# Bounds from the two-particle reduced Hamiltonian: one C–O π bond and one unpaired electron of ZnCO⁺ with its C–O bond stretched to 1.55 Å

ZnCO⁺, with its C–O bond stretched from 1.15 to 1.55 Å. We keep 3 electrons in 3 localized ROHF/def2-SVP orbitals of the doublet, and freeze the other 40. Filled in the mean field: 1 = π(C–O). Half filled: 2 = s(Zn). Empty: 3 = π*(C–O).

H = Σ h_pq E_pq + ½ Σ (pq|rs) (E_pq E_rs − δ_qr E_ps), where E_pq = a†_p↑ a_q↑ + a†_p↓ a_q↓. It is defined by these rounded integrals, in units of 10 millihartree, with h_pq = h_qp and (pq|rs) = (qp|rs) = (rs|pq). Any others are zero.
h11 = −153, h22 = −85, h33 = −119, h13 = 10
(11|11) = 61, (11|22) = 16, (11|33) = 45, (22|22) = 36, (22|33) = 21, (33|33) = 56
(13|13) = 14
(11|13) = −13, (22|13) = 3, (33|13) = 5

Proved bounds are rounded outwards, and the gaps between them come from the printed numbers. Means, estimates and other approximate numbers below are rounded one at a time, so a list of them can miss its exact total in the last digit, and one that shows as zero may just be small. The bounds and gains that are used to compare choices come from unrounded coefficients, so a proof with rounded ones can differ from them. Choices that are combined are tuned again together, so their gains do not simply add.

The aim is to bound the lowest energy E of 3 electrons from below, with a proof that diagonalizes only a two-particle matrix.

## A trial state

H is small enough to diagonalize numerically, so we use the ground state and its energy to choose a short trial state, allowing up to nine configurations and 36 determinants in all. For an upper bound, mix these configurations, where |2↑0⟩ means a†_1↑ a†_1↓ a†_2↑ acting on the vacuum, and so on:
φ1 = |2↑0⟩
φ2 = |0↑2⟩
φ3 = |↑↑↓⟩ − |↓↑↑⟩
The determinant |2↑0⟩ has the energy −2·153 − 85 + 61 + 2·16 = −298. By the Slater–Condon rules, the lower triangle of ⟨φi|H + 298|φj⟩ is
φ1: 0
φ2: 14, 73
φ3: 0, −36, 74
Take ψ = 20 φ1 − 5 φ2 − 2 φ3. Then ⟨ψ|H + 298|ψ⟩ = −1399 and ⟨ψ|ψ⟩ = 433, so E ≤ −298 − 1399/433 ≤ −301.23.

## Putting every pair in the lowest pair state

Each of N particles belongs to N − 1 pairs, so H is the sum over all pairs of M/(N − 1), where M = h(1) + h(2) + (N − 1) v(1, 2) is Coleman's reduced Hamiltonian for two particles, and v is the repulsion. If M's lowest eigenvalue is m, then M − m is a sum of projectors on pair states, each of which contributes the square of an operator that removes a pair. There are N(N − 1)/2 pairs, so E ≥ N m/2.

Write s12 for the singlet pair state of orbitals 1 and 2, t12 for their triplets, and so on. The diagonal of M is 2 h_pp + (N − 1)(pp|pp) for s_pp, and h_pp + h_qq + (N − 1)((pp|qq) ± (pq|pq)) for s_pq and t_pq. All eigenvalues below include the off-diagonal elements too, and were bounded in exact arithmetic.

With N = 3 electrons, the diagonal is
s11 −184, s12 −206, s13 −154, s22 −98, s23 −162, s33 −126
t12 −206, t13 −210, t23 −162
Its lowest singlet and triplet eigenvalues are at least −213.14 and −211.21, so E ≥ −1.5·213.14 = −319.71.

The same can be done with the 3 holes. The completely filled state has the energy −261. Holes repel each other as electrons do, and their one-particle matrix is minus the Fock matrix of that state, h′_pq = −h_pq − Σ_r (2 (pq|rr) − (pr|rq)):
h′11 = −16, h′22 = −25, h′33 = −55, h′13 = −8

With N = 3 holes, the diagonal is
s11 90, s12 −9, s13 47, s22 22, s23 −38, s33 2
t12 −9, t13 −9, t23 −38
Its lowest singlet and triplet eigenvalues are at least −38.14 and −38.14, so E ≥ −261 − 1.5·38.14 = −318.21.

Holes do better, so go on with holes. The bound is still about 17.0 below the upper bound.

## Limits on how the pairs can be distributed

From now on let s12 and t12 also stand for the mean numbers of hole pairs in those states, and n1 for the mean number of holes in orbital 1. Counting pairs gives 2 n1 = 2 s11 + Σ_q (s1q + t1q), over q ≠ 1. The bound lets all 3 pairs sit in one state, which fermions can't do. None of these quantities can be negative:
- 1.5 − Σ s, summed over all singlet states, which is half the excess of the total spin squared over its least value.
- 1 − n_p + s_pp, 2 − n_p − n_q + 2 s_pq and 6 − 3 n_p − 3 n_q + 2 t_pq, from squaring the operators that add a pair of holes (the D condition).
- n_p − 2 s_pp, n_p + s_pq − t_pq and 3 n_p − 3 s_pq − t_pq, from squaring the operators that flip a spin in p, or move a particle from p to q without or with a spin matrix (the G condition).
Subtracting any positive multiples of them from H only lowers it, and changes only the diagonal of M and a constant. Subtracting x s_pq or x t_pq lowers that element by 2x, and subtracting x n_p lowers each element by x for each of its particles in p.

Optimizing all 25 quantities together shows that they could raise the bound to about −304.32 (computed, not proved), and we look for a short proof that comes close to that. We add a few quantities at a time, and stop when the rest would close little of the gap to the upper bound.

## Round 1

The bound so far would be reached by about these numbers of pairs, after sharing out any under 0.1 among the rest:
s23 = 1.5, t23 = 1.5
They imply n ≈ (0.00, 1.50, 1.50), against (0.13, 1.00, 1.87) in ψ. By itself a quantity can help only if it is negative for these numbers, and it can be used most heavily if it is nearly zero in ψ. Each table has a selection of the quantities not yet subtracted. Of those that are clearly negative, it has up to seven that are most negative compared with their effect on M, and any with Σ s. Of those that are clearly positive, it has the one that is smallest in ψ. The last column is what each quantity would add alone, with the best multiples (computed, not proved).

| quantity | for these numbers | in ψ | gain |
| --- | --- | --- | --- |
| 1 − n2 + s22 | −0.50 | 0.00 | 12.8 |
| 1 − n3 + s33 | −0.50 | 0.06 | 11.9 |
| 6 − 3 n1 − 3 n3 + 2 t13 | 1.50 | 0.00 | 0.0 |
| 3 n2 − 3 s23 − t23 | −1.50 | 0.20 | 0.0 |
| 3 n3 − 3 s23 − t23 | −1.50 | 2.80 | 0.0 |

Optimizing these together, and leaving out those that add little, leads us to subtract
8.7(1 − n2 + s22) + 19(1 − n3 + s33)

This leaves the constant 27.7 to pay, and the diagonal of M becomes
s11 90, s12 −0.3, s13 66, s22 22, s23 −10.3, s33 2
t12 −0.3, t13 10, t23 −10.3
Its lowest singlet and triplet eigenvalues are at least −10.69 and −10.69, so E ≥ −261 − 1.5·10.69 − 27.7 = −304.735.

## Where the slack is

As we saw, all the quantities together give about −304.32. They only change the diagonal of M. The full D, Q and G conditions, whose squares also mix different orbitals, would give about −301.26 with the same limit on the spin (both computed, not proved).

The lower bound is at most 3.51 below the upper bound. Evaluating each nonnegative part in ψ shows where that slack lies.

| part | slack |
| --- | --- |
| 8.7(1 − n2 + s22) | 0.00 |
| 19(1 − n3 + s33) | 1.10 |
| the pairs above the lowest eigenvalue of M | 2.41 |

## Result

So, rounding outwards, −304.74 ≤ E ≤ −301.23 is proved for this Hamiltonian. The window is 3.51 wide (about 35 millihartree). Diagonalizing in floating point gives E ≈ −301.26, which isn't part of the proof.

# The same method for 3 electrons in 3 orbitals of ZnCO⁺ with its C–O bond stretched to 1.85 Å

ZnCO⁺, with its C–O bond stretched from 1.15 to 1.85 Å. We keep 3 electrons in 3 localized ROHF/def2-SVP orbitals of the doublet, and freeze the other 40. Filled in the mean field: 1 = p(O). Half filled: 2 = s(Zn). Empty: 3 = p(C).

H = Σ h_pq E_pq + ½ Σ (pq|rs) (E_pq E_rs − δ_qr E_ps), where E_pq = a†_p↑ a_q↑ + a†_p↓ a_q↓. It is defined by these rounded integrals, in units of 10 millihartree, with h_pq = h_qp and (pq|rs) = (qp|rs) = (rs|pq). Any others are zero.
h11 = −157, h22 = −81, h33 = −106, h13 = 11
(11|11) = 71, (11|22) = 14, (11|33) = 33, (22|22) = 36, (22|33) = 22, (33|33) = 60
(13|13) = 6
(11|13) = −13, (22|13) = 2, (33|13) = 7

The aim is to bound the lowest energy E of 3 electrons from below, with a proof that diagonalizes only a two-particle matrix.

## A trial state

H is small enough to diagonalize numerically, so we use the ground state and its energy to choose a short trial state, allowing up to nine configurations and 36 determinants in all. For an upper bound, mix these configurations, where |2↑0⟩ means a†_1↑ a†_1↓ a†_2↑ acting on the vacuum, and so on:
φ1 = |2↑0⟩
φ2 = |0↑2⟩
The determinant |2↑0⟩ has the energy −2·157 − 81 + 71 + 2·14 = −296. By the Slater–Condon rules, the lower triangle of ⟨φi|H + 296|φj⟩ is
φ1: 0
φ2: 6, 107
Take ψ = 20 φ1 − φ2. Then ⟨ψ|H + 296|ψ⟩ = −133 and ⟨ψ|ψ⟩ = 401, so E ≤ −296 − 133/401 ≤ −296.33.

## Putting every pair in the lowest pair state

All eigenvalues below include the off-diagonal elements too, and were bounded in exact arithmetic.

With N = 3 electrons, the diagonal is
s11 −172, s12 −210, s13 −185, s22 −90, s23 −143, s33 −92
t12 −210, t13 −209, t23 −143
Its lowest singlet and triplet eigenvalues are at least −213.21 and −213.21, so E ≥ −1.5·213.21 = −319.815.

The same can be done with the 3 holes. The completely filled state has the energy −257. Holes repel each other as electrons do, and their one-particle matrix is minus the Fock matrix of that state, h′_pq = −h_pq − Σ_r (2 (pq|rr) − (pr|rq)):
h′11 = −2, h′22 = −27, h′33 = −58, h′13 = −9

With N = 3 holes, the diagonal is
s11 138, s12 −1, s13 18, s22 18, s23 −41, s33 4
t12 −1, t13 −6, t23 −41
Its lowest singlet and triplet eigenvalues are at least −41.62 and −41.62, so E ≥ −257 − 1.5·41.62 = −319.43.

Holes do better, so go on with holes. The bound is still about 23.1 below the upper bound.

## Limits on how the pairs can be distributed

From now on let s12 and t12 also stand for the mean numbers of hole pairs in those states, and n1 for the mean number of holes in orbital 1. Counting pairs gives 2 n1 = 2 s11 + Σ_q (s1q + t1q), over q ≠ 1. None of these quantities can be negative:
- 1.5 − Σ s, summed over all singlet states, which is half the excess of the total spin squared over its least value.
- 1 − n_p + s_pp, 2 − n_p − n_q + 2 s_pq and 6 − 3 n_p − 3 n_q + 2 t_pq, from squaring the operators that add a pair of holes (the D condition).
- n_p − 2 s_pp, n_p + s_pq − t_pq and 3 n_p − 3 s_pq − t_pq, from squaring the operators that flip a spin in p, or move a particle from p to q without or with a spin matrix (the G condition).
Subtracting x s_pq or x t_pq lowers that element by 2x, and subtracting x n_p lowers each element by x for each of its particles in p.

Optimizing all 25 quantities together shows that they could raise the bound to about −300.38 (computed, not proved), and we look for a short proof that comes close to that.

## Round 1

The bound so far would be reached by about these numbers of pairs, after sharing out any under 0.1 among the rest:
s23 = 1.5, t23 = 1.5
They imply n ≈ (0.00, 1.50, 1.50), against (0.00, 1.00, 2.00) in ψ. The last column is what each quantity would add alone, with the best multiples (computed, not proved).

| quantity | for these numbers | in ψ | gain |
| --- | --- | --- | --- |
| 1 − n2 + s22 | −0.50 | 0.00 | 16.3 |
| 1 − n3 + s33 | −0.50 | 0.00 | 13.9 |
| n3 − 2 s33 | 1.50 | 0.00 | 0.0 |
| 3 n2 − 3 s23 − t23 | −1.50 | 0.01 | 0.0 |
| 3 n3 − 3 s23 − t23 | −1.50 | 2.99 | 0.0 |

Optimizing these together, and leaving out those that add little, leads us to subtract
16.7(1 − n2 + s22) + 23.8(1 − n3 + s33)

This leaves the constant 40.5 to pay, and the diagonal of M becomes
s11 138, s12 15.7, s13 41.8, s22 18, s23 −0.5, s33 4
t12 15.7, t13 17.8, t23 −0.5
Its lowest singlet and triplet eigenvalues are at least −1.92 and −1.92, so E ≥ −257 − 1.5·1.92 − 40.5 = −300.38.

## Where the slack is

As we saw, all the quantities together give about −300.38. They only change the diagonal of M. The full D, Q and G conditions, whose squares also mix different orbitals, would give about −296.46 with the same limit on the spin (both computed, not proved).

The lower bound is at most 4.05 below the upper bound.

| part | slack |
| --- | --- |
| 16.7(1 − n2 + s22) | 0.00 |
| 23.8(1 − n3 + s33) | 0.06 |
| the pairs above the lowest eigenvalue of M | 3.99 |

## Result

So −300.38 ≤ E ≤ −296.33 is proved for this Hamiltonian. The window is 4.05 wide (about 41 millihartree). Diagonalizing in floating point gives E ≈ −296.46, which isn't part of the proof.

# The same method for 3 electrons in 3 orbitals of the radical [C]#CC

The radical C₃H₃ (SMILES [C]#CC, with its heavy atoms numbered from the left). Bond lengths in Å: C1–C2 1.19. We keep 3 electrons in 3 localized ROHF/6-31G orbitals of the doublet, and freeze the other 18. Filled in the mean field: 1 = σ(C1–C2). Half filled: 2 = π(C1–C2). Empty: 3 = σ*(C1–C2).

H = Σ h_pq E_pq + ½ Σ (pq|rs) (E_pq E_rs − δ_qr E_ps), where E_pq = a†_p↑ a_q↑ + a†_p↓ a_q↓. It is defined by these rounded integrals, in units of 5 millihartree, with h_pq = h_qp and (pq|rs) = (qp|rs) = (rs|pq). Any others are zero.
h11 = −473, h22 = −296, h33 = −125, h13 = 5
(11|11) = 158, (11|22) = 109, (11|33) = 142, (22|22) = 95, (22|33) = 104, (33|33) = 140
(12|12) = 15, (13|13) = 27, (23|23) = 6
(11|13) = −1, (22|13) = −4, (33|13) = 1
(12|23) = −2

The aim is to bound the lowest energy E of 3 electrons from below, with a proof that diagonalizes only a two-particle matrix.

## A trial state

H is small enough to diagonalize numerically, so we use the ground state and its energy to choose a short trial state, allowing up to nine configurations and 36 determinants in all. For an upper bound, mix these configurations, where |2↑0⟩ means a†_1↑ a†_1↓ a†_2↑ acting on the vacuum, and so on:
φ1 = |2↑0⟩
φ2 = |0↑2⟩
The determinant |2↑0⟩ has the energy −2·473 − 296 + 158 + 2·109 − 15 = −881. By the Slater–Condon rules, the lower triangle of ⟨φi|H + 881|φj⟩ is
φ1: 0
φ2: 27, 677
Take ψ = 20 φ1 − φ2. Then ⟨ψ|H + 881|ψ⟩ = −403 and ⟨ψ|ψ⟩ = 401, so E ≤ −881 − 403/401 ≤ −882.00.

## Putting every pair in the lowest pair state

All eigenvalues below include the off-diagonal elements too, and were bounded in exact arithmetic.

With N = 3 electrons, the diagonal is
s11 −630, s12 −521, s13 −260, s22 −402, s23 −201, s33 30
t12 −581, t13 −368, t23 −225
Its lowest singlet and triplet eigenvalues are at least −637.99 and −581.01, so E ≥ −1.5·637.99 = −956.985.

The same can be done with the 3 holes. The completely filled state has the energy −71. Holes repel each other as electrons do, and their one-particle matrix is minus the Fock matrix of that state, h′_pq = −h_pq − Σ_r (2 (pq|rr) − (pr|rq)):
h′11 = −145, h′22 = −204, h′33 = −474, h′13 = 1

With N = 3 holes, the diagonal is
s11 26, s12 −101, s13 −281, s22 −218, s23 −458, s33 −668
t12 −161, t13 −389, t23 −482
Its lowest singlet and triplet eigenvalues are at least −672.44 and −482.03, so E ≥ −71 − 1.5·672.44 = −1079.66.

Electrons do better, so go on with electrons. The bound is still about 75.0 below the upper bound.

## Limits on how the pairs can be distributed

From now on let s12 and t12 also stand for the mean numbers of electron pairs in those states, and n1 for the mean number of electrons in orbital 1. Counting pairs gives 2 n1 = 2 s11 + Σ_q (s1q + t1q), over q ≠ 1. None of these quantities can be negative:
- 1.5 − Σ s, summed over all singlet states, which is half the excess of the total spin squared over its least value.
- 1 − n_p + s_pp, 2 − n_p − n_q + 2 s_pq and 6 − 3 n_p − 3 n_q + 2 t_pq, from squaring the operators that add a pair of electrons (the Q condition).
- n_p − 2 s_pp, n_p + s_pq − t_pq and 3 n_p − 3 s_pq − t_pq, from squaring the operators that flip a spin in p, or move a particle from p to q without or with a spin matrix (the G condition).
Subtracting x s_pq or x t_pq lowers that element by 2x, and subtracting x n_p lowers each element by x for each of its particles in p.

Optimizing all 25 quantities together shows that they could raise the bound to about −884.45 (computed, not proved), and we look for a short proof that comes close to that.

## Round 1

The bound so far would be reached by about these numbers of pairs, after sharing out any under 0.1 among the rest:
s11 = 3
They imply n ≈ (3.00, 0.00, 0.00), against (2.00, 1.00, 0.00) in ψ. That puts more than two electrons in orbital 1. The last column is what each quantity would add alone, with the best multiples (computed, not proved).

| quantity | for these numbers | in ψ | gain |
| --- | --- | --- | --- |
| 1.5 − Σ s | −1.50 | 0.00 | 42.7 |
| n1 − 2 s11 | −3.00 | 0.00 | 56.5 |
| 1 − n2 + s22 | 1.00 | 0.00 | 0.0 |
| 2 − n1 − n2 + 2 s12 | −1.00 | 0.00 | 28.7 |
| 6 − 3 n1 − 3 n2 + 2 t12 | −3.00 | 0.01 | 42.3 |
| 2 − n1 − n3 + 2 s13 | −1.00 | 0.00 | 55.2 |
| 6 − 3 n1 − 3 n3 + 2 t13 | −3.00 | 0.00 | 55.2 |

Optimizing these together, and leaving out those that add little, leads us to subtract
28.7(1.5 − Σ s) + 29.3(2 − n1 − n2 + 2 s12)

This leaves the constant 101.65 to pay, and the diagonal of M becomes
s11 −514, s12 −522.2, s13 −173.3, s22 −286, s23 −114.3, s33 87.4
t12 −522.4, t13 −338.7, t23 −195.7
Its lowest singlet and triplet eigenvalues are at least −522.38 and −522.41, so E ≥ −1.5·522.41 − 101.65 = −885.265.

## Round 2

The bound so far would be reached by about these numbers of pairs, after sharing out any under 0.1 among the rest:
s11 = 0.99, s12 = 0.5, t12 = 1.51
They imply n ≈ (2.00, 1.01, 0.00).

None of the remaining quantities is more than slightly negative for these numbers, so we stop short of what all the quantities together give.

## Where the slack is

As we saw, all the quantities together give about −884.45. They only change the diagonal of M. The full D, Q and G conditions, whose squares also mix different orbitals, would give about −882.14 with the same limit on the spin (both computed, not proved).

The lower bound is at most 3.27 below the upper bound.

| part | slack |
| --- | --- |
| 28.7(1.5 − Σ s) | 0.00 |
| 29.3(2 − n1 − n2 + 2 s12) | 0.07 |
| the pairs above the lowest eigenvalue of M | 3.19 |
| rounding of the total and of the rows above | 0.01 |

## Result

So, rounding outwards, −885.27 ≤ E ≤ −882.00 is proved for this Hamiltonian. The window is 3.27 wide (about 16 millihartree). Diagonalizing in floating point gives E ≈ −882.10, which isn't part of the proof.